Exactly solvable pieces for the mixed-spin (1/2, 5/2) Heisenberg model on the bond-decorated martini lattice, J = (1, 1, 1)

Spins 1/2 (A, B and C sites) and 5/2 (D sites) sit on the infinite martini lattice with an extra site on every bond. Its 2D cell has ten sites (A1 to A3, B, C1 to C3, D1 to D3), and D2(0,1) is D2 shifted by (0,1) cells. Each cell's twelve bonds form three symmetry classes:
class 1, J₁ = 1: A1–C1, A1–C3, A2–C1, A2–C2, A3–C2, A3–C3 (making hexagons)
class 2, J₂ = 1: A1–D2, A2–D1, A3–D3 (making dimers)
class 3, J₃ = 1: B–D1, B–D2(0,1), B–D3(1,0) (making three-arm stars)
H = Σ J Sᵢ·Sⱼ counts each bond once, with ħ = 1. Bound the ground-state energy per site, e.

Decimal bounds are rounded outwards (lower ones down, upper ones up). Gaps and percentages come from the printed numbers.

Let cₖ be the mean of ⟨S·S⟩ over class k. The classes have 3/5, 3/10 and 3/10 bonds per site, so e = (3/5)c₁ + (3/10)c₂ + (3/10)c₃. An operator inequality on a small piece, averaged over its symmetry copies, constrains c₁, c₂ and c₃ in any state. Minimizing e under such constraints gives a lower bound. A piece's sites are numbered as listed, and a sum of spins shares its letter with its quantum number.

Single bonds allow −3/4 ≤ c₁ ≤ 1/4 for spins 1/2 and 1/2 and −7/4 ≤ c₂, c₃ ≤ 5/4 for spins 1/2 and 5/2, so e ≥ −3/2, with the optimum c = (−3/4, −7/4, −7/4).

Stars.
(a) On the three-arm star {B, D1, D2(0,1), D3(1,0)}, K = S₂+S₃+S₄ and T = S₁+K give S₁·K = (1/2)T(T+1) − (1/2)K(K+1) − 3/8, with minimum −17/4 at (K, T) = (15/2, 7) (next −15/4 at (13/2, 6), then −13/4 at (11/2, 5)). Its three bonds of class 3 give 3c₃ ≥ −17/4, which the last optimum's −21/4 violates.
(b) On the three-arm star {A1, C1, C3, D2}, K = S₂+S₃+S₄ and T = S₁+K give S₁·K = (1/2)T(T+1) − (1/2)K(K+1) − 3/8, with minimum −9/4 at (K, T) = (7/2, 3) (next −7/4 at (5/2, 2), then −5/4 at (3/2, 1)). Its bonds 1–2, 1–3 (class 1) and 1–4 (class 2) give 2c₁ + c₂ ≥ −9/4, which the last optimum's −13/4 violates.
By (a) and (b), e = (1/10)(3c₃) + (3/10)(2c₁ + c₂) ≥ −17/40 − 27/40 = −11/10, now at c = (−1/4, −7/4, −17/12).

Trial states give upper bounds.
Put C1, C2, C3, D1, D2 and D3 down and A1, A2, A3 and B up in every cell. Then 6 of 6, 3 of 3 and 3 of 3 bonds are antiparallel, so c = (−1/4, −5/4, −5/4) and e ≤ −9/10 = −0.9.
On each antiparallel bond, with i up and j down, now apply exp(−2iθ SˣᵢSʸⱼ), and write s = sin θ, u = cos θ. These gates commute, and a partner of spin S shortens a site's mean spin by u^(2S). Summing 2S over a site's partners gives m = 7 (A1, A2, A3), 15 (B) and 2 (C1, C2, C3, D1, D2, D3). With g = uᵐ⁻¹, a gated bond's ⟨S·S⟩ is multiplied by gᵢgⱼ + s(gᵢ + gⱼ):
  c₁ = −(1/4)u⁷ − (1/4)su − (1/4)su⁶
  c₂ = −(5/4)u⁷ − (5/4)su − (5/4)su⁶
  c₃ = −(5/4)u¹⁵ − (5/4)su − (5/4)su¹⁴
At s = 0.18, c ≈ (−0.3078, −1.5391, −1.3764) and e ≤ −1.0593.
Or isolate the three-arm star {A1, C1, C3, D2}, the two-arm star {D1, A2, B} and the two-arm star {A3, C2, D3}, repeated in every cell. Rotation-averaged ground states make all other bonds vanish. On {A1, C1, C3, D2}, the levels are those of (b). On {D1, A2, B}, K = S₂+S₃ and T = S₁+K give S₁·K = (1/2)T(T+1) − (1/2)K(K+1) − 35/8, with minimum −7/2 at (K, T) = (1, 3/2). On {A3, C2, D3}, K = S₂+S₃ and T = S₁+K give S₁·K = (1/2)T(T+1) − (1/2)K(K+1) − 3/8, with minimum −2 at (K, T) = (3, 5/2). So e ≤ (−9/4 − 7/2 − 2)/10 = −31/40 = −0.775.

Each row keeps the pieces above it, except in the last column. Gaps run from the exact fractions above to the −1.0593 of the gated state, relative to its magnitude.
pieces added | inequalities kept for these pieces (the strongest for each left side) | e ≥ | gap | e ≥ from these and single bonds
single bonds | 6 | −1.5000 | 42% | −1.5000
stars | 5 | −1.1000 | 3.8% | −1.1000
Of the inequalities kept in all rows together, three aren't printed above, as no bound in the table needs them.

So −1.1000 ≤ e ≤ −1.0593. The gated state leaves slack 0.1208 in (a) and 0.0953 in (b). Multiplied by 1/10 and 3/10, that is 30% and 70% of the gap of 0.0407. With e ≤ −1.0593, the inequalities above force c₁ ≤ −0.182; c₂ ≤ −0.614; −1.417 ≤ c₃ ≤ −1.281. Separable pairs have c₃ ≥ −5/4, so there are entangled bonds in class 3.